Zero-point isotope shift between ⁷²Ge¹⁹F and ⁷⁴Ge¹⁹F

The ²Π state of ⁷²Ge¹⁹F, not rotating and with electron spin ignored, is modelled in cm⁻¹ on the whole line by

H = −3.241729 d²/dx² + V, V = 35490y² − 1500y³ + 4600y⁴ − 700y⁵, y = 1 − e⁻ˣ < 1.

Here x = 1.7(r − 1.753) for a bond length r in Å, and the reduced mass 15.02857 u gives the kinetic coefficient K = 3.241729. V was fitted to CCSD(T)/def2-TZVPP energies from 1.57 to 2.11 Å (rms error 3 cm⁻¹ about its unrounded minimum) and made to keep a single well outside that range; the rounded numbers define H.

For ⁷⁴Ge¹⁹F (reduced mass 15.11398 u) V is the same and K = 3.22341. With E(K) the lowest eigenvalue, bound Δ = E(3.241729) − E(3.22341), and the rms spread of r in ⁷²Ge¹⁹F. All claims are about this model, not about experiment.

Bounds, including derived ones and any figure marked "at least", are rounded outwards (lower ones down, upper ones up). Percentages of Δ come from the printed bounds, and ⟨V⟩ is the printed upper bound less the kinetic energy.

Sturm's theorem gives V ≥ 35399(y − 8.3×10⁻⁵)² − 0.07, a Morse curve, so at each K used below

E(K) ≥ 0.999917√(35399K) − K/4 − 0.07.

This is 337.844 for ⁷²Ge¹⁹F and 336.891 for ⁷⁴Ge¹⁹F. The state exp(−px − be⁻ˣ) has kinetic energy Kp/2. For ⁷²Ge¹⁹F, p = 104.27 and b = 104.8 give 169.00754 and ⟨V⟩ ≈ 169.64701, so E ≤ 338.65455, with energy variance 2.256. For ⁷⁴Ge¹⁹F, p = 104.57 and b = 105.1 give 168.53599 and ⟨V⟩ ≈ 169.16184, so E ≤ 337.69783, with energy variance 2.227. From V ≥ 35400y² − 2, the next levels are at least 1006.9 and 1004.1. Temple's inequality subtracts 2.256/668.25 and 2.227/666.40, leaving the lower bounds 338.65116 and 337.69448.

Subtracting gives 0.1 ≤ Δ ≤ 1.8 with the Morse bound. But H is linear in K, so E(K) is concave, and the slope Δ/0.018319 lies between those of chords reaching a distance h further out on either side, to fictitious masses. Errors in E are then multiplied by 0.018319/h, while curvature costs more as h grows. With h = 0.5, the Morse formula gives E(3.741729) ≥ 362.905 and E(2.72341) ≥ 309.716, so

(362.905 − 338.65455)/0.5 ≤ Δ/0.018319 ≤ (337.69783 − 309.716)/0.5, or 0.88 ≤ Δ ≤ 1.03.

The table repeats this with three grades of bound on E, each also calculated at the fictitious masses. The last multiplies the trial state by a sextic in y (6 ms per mass), which gives [338.6535487, 338.6535489] and [337.6968424, 337.6968426] for the two real ones.

Δ from | Morse | Temple | Temple, 7 functions
subtraction | [0.1, 1.8] | [0.9533, 0.9601] | [0.9567061, 0.9567065]
h = 2 | [0.83, 1.20] | [0.84, 1.19] | [0.84, 1.19]
h = 0.5 | [0.88, 1.03] | [0.920, 0.999] | [0.920, 0.999]
h = 0.1 | [0.79, 1.12] | [0.947, 0.967] | [0.948, 0.966]
h = 0.03 | [0.45, 1.46] | [0.951, 0.963] | [0.9531, 0.9604]
h = 0.006 | [−1.6, 3.5] | [0.944, 0.969] | [0.9549, 0.9586]

With the Morse bound, chords at h = 0.5 narrow the width from 178% of Δ to 16%. With Temple's, subtraction (0.71% of Δ) beats the best chords (1.3%, at h = 0.03). With 7 functions, subtraction (4.2×10⁻⁵% of Δ) beats the best chords (0.39%, at h = 0.006). The table's best ends give 0.9567061 ≤ Δ ≤ 0.9567065 cm⁻¹. The harmonic rule √35490·(√3.241729 − √3.22341) = 0.95973 is too high by at least 0.0030; less the Morse term 0.018319/4 it is 0.95515, too low by at least 0.0015.

The slope dE/dK is ⟨−d²/dx²⟩. Chords to K = 3.241729 ± 0.003, with 11 functions, put it between 52.138 and 52.163, so Heisenberg's inequality gives Var x ≥ 1/(4·52.163). In the other direction, the sum rule Σₙ(Eₙ − E₀)|x₀ₙ|² = 3.241729 gives Var x ≤ 3.241729/(E₁ − E₀). From V ≥ 35500(y − 0.0003)² − 2, E₂ ≥ 1673, and Lehmann's method with 10 functions proves E₁ − E₀ ≥ 672.708. Dividing by the scale 1.7 Å⁻¹, the rms spread of r in ⁷²Ge¹⁹F lies in [4.072, 4.084] pm. A grid solution has 4.078 pm, with 0.52% of the sum rule beyond n = 1 (both uncertified). The harmonic value 4.06634 pm is too low by at least 0.0056 pm.

Gaps and ratios use the printed bounds unless stated. Intermediate decimals and uncertified values are each rounded from full precision, but the Morse term is subtracted from the harmonic rule as printed.